Weighted Anderson clusters for a spin-½ Heisenberg strip with five sites, one triangle and two squares per cell

Each cell n ∈ ℤ has spins aₙ, bₙ, cₙ, dₙ and fₙ of length ½ (ħ = 1), and

H = Σₙ [aₙ·bₙ + aₙ·cₙ + aₙ·dₙ + bₙ·dₙ + cₙ·fₙ + cₙ·aₙ₊₁ + dₙ·fₙ + fₙ·cₙ₊₁].

Bound the ground-state energy per cell, e, by sharing each coupling among its copies in a finite cluster, equally and then optimally.

Gaps come from the printed, rounded bounds.

If the translates of K add up to H, then e is at least K's lowest level. All bounds are verified and rounded outwards. On the consecutive sites f₁, a₂, b₂, c₂, d₂, f₂, a₃ (written f₁…a₃), equal shares give

K = a₂·b₂ + a₂·c₂ + a₂·d₂ + b₂·d₂ + c₂·f₂ + c₂·a₃ + d₂·f₂ + f₁·c₂.

The sectors of K begin at −2.7271 for total spin ½ (14 multiplets), −2.475 for 3/2 (14), −0.721 for 5/2 (6) and 2 for 7/2 (1). So e ≥ −2.728.

On f₁…b₃, equal shares give

K = (1/2) (a₂·b₂ + a₃·b₃) + a₂·c₂ + a₂·d₂ + b₂·d₂ + c₂·f₂ + c₂·a₃ + d₂·f₂ + f₁·c₂.

The sectors of K begin at −2.737 for total spin 0 (14 multiplets), −2.854 for 1 (28), −2.479 for 2 (20), −0.689 for 3 (7) and 2 for 4 (1). So e ≥ −2.854.

The lowest multiplet has ⟨a₂·b₂⟩ = 0.21 and ⟨a₃·b₃⟩ = −0.63. To first order, moving part of a positive coupling to a copy with a higher mean raises the level. Optimizing and rounding gives

K = 0.75 a₂·b₂ + 0.25 a₃·b₃ + a₂·c₂ + a₂·d₂ + b₂·d₂ + c₂·f₂ + c₂·a₃ + d₂·f₂ + f₁·c₂.

The sectors of K begin at −2.7093 for total spin 0, −2.654 for 1, −2.474 for 2, −0.700 for 3 and 2 for 4. So e ≥ −2.710.

Matrix-product states of bond dimension χ give e ≤ −2.110 (χ = 2), −2.353 (χ = 4), −2.387 (χ = 8), −2.400 (χ = 16), −2.404 (χ = 32) and −2.405 (χ = 48). For 12 of the 31 clusters tried, picked by their results, the table has the lower bound with equal shares, that level's total spin, and the bound with optimized shares. A gap is the distance to −2.405 as a fraction of |e| ≈ 2.405.

cluster | spins | states | equal shares | total spin | gap | optimized | gap | time
f₁…a₃ | 7 | 128 | −2.728 | ½ | 13% | −2.728 | 13% | 0.02 s
d₁…a₃ | 8 | 256 | −2.689 | 0 | 12% | −2.688 | 12% | 0.04 s
a₁…d₂ | 9 | 512 | −2.810 | ½ | 17% | −2.684 | 12% | 0.09 s
b₁…f₂ | 9 | 512 | −2.950 | ½ | 23% | −2.751 | 14% | 0.09 s
c₁…a₃ | 9 | 512 | −2.624 | ½ | 9.1% | −2.587 | 7.6% | 0.09 s
d₁…b₃ | 9 | 512 | −2.961 | ½ | 23% | −2.638 | 9.7% | 0.07 s
f₁…c₃ | 9 | 512 | −2.834 | ½ | 18% | −2.602 | 8.2% | 0.09 s
f₁…d₃ | 10 | 1024 | −2.775 | 0 | 15% | −2.567 | 6.7% | 0.1 s
c₁…c₃ | 11 | 2048 | −2.945 | ½ | 22% | −2.531 | 5.2% | 0.2 s
f₁…a₄ | 12 | 4096 | −2.616 | 0 | 8.8% | −2.495 | 3.7% | 0.5 s
d₁…a₄ | 13 | 8192 | −2.561 | ½ | 6.5% | −2.494 | 3.7% | 0.8 s
c₁…a₄ | 14 | 16384 | −2.570 | 0 | 6.9% | −2.477 | 3.0% | 2 s

So −2.477 ≤ e ≤ −2.405. The lower bound comes from the row c₁…a₄, by a separate certificate that is not printed. Optimized, c₁…c₃ already beats the −2.561 of 13 spins with equal shares. The cluster b₁…f₂, which cuts a₁·b₁, a₁·c₁, a₁·d₁, f₀·c₁ on the left and c₂·a₃, f₂·c₃ on the right, leaves an optimized gap of 0.346, which is 1.9 times the 0.182 of c₁…a₃, which cuts a₁·c₁, a₁·d₁, b₁·d₁, f₀·c₁ on the left and a₃·b₃, a₃·c₃, a₃·d₃, f₂·c₃ on the right.

On c₁…a₄, the rounded shares below, listed from left to right, prove e ≥ −2.478. This cluster's −2.477 in the table above uses the shares before rounding. At the optimum, some state of the lowest level gives all copies of a term one mean. The means are uncertified.

term | copies' means at equal shares | new shares | common mean at the optimum | trial state
aₙ·bₙ | 0.10, −0.51 | 0.52, 0.48 | −0.205 | −0.132
aₙ·cₙ | −0.41, −0.33 | 0.56, 0.44 | −0.339 | −0.385
aₙ·dₙ | −0.13, −0.17 | 0.52, 0.48 | −0.217 | −0.290
bₙ·dₙ | −0.67, 0.03 | 0.61, 0.39 | −0.228 | −0.210
cₙ·fₙ | −0.37, −0.33, −0.19 | 0.05, 0.68, 0.27 | −0.304 | −0.321
cₙ·aₙ₊₁ | −0.52, −0.22, −0.40 | 0.12, 0.67, 0.21 | −0.373 | −0.305
dₙ·fₙ | −0.47, −0.21, −0.68 | 0.11, 0.72, 0.17 | −0.476 | −0.455
fₙ·cₙ₊₁ | −0.37, −0.41 | 0.45, 0.55 | −0.337 | −0.306

Periodic rings have the uncertified energies per cell −2.5246 for 2 cells (below [−2.477, −2.405]) and −2.4413 for 3 (inside).

With coupling J on fₙ·cₙ₊₁, the cluster f₁…b₃ has these rounded best shares. The upper bounds use χ ≤ 16.

J | equal-share bound | shares of aₙ·bₙ | e ≥ | e ≤
0.25 | −2.651 | 0.75, 0.25 | −2.467 | −2.235
0.5 | −2.697 | 0.75, 0.25 | −2.521 | −2.275
1.5 | −3.083 | 0.75, 0.25 | −2.970 | −2.581
2 | −3.360 | 0.75, 0.25 | −3.272 | −2.810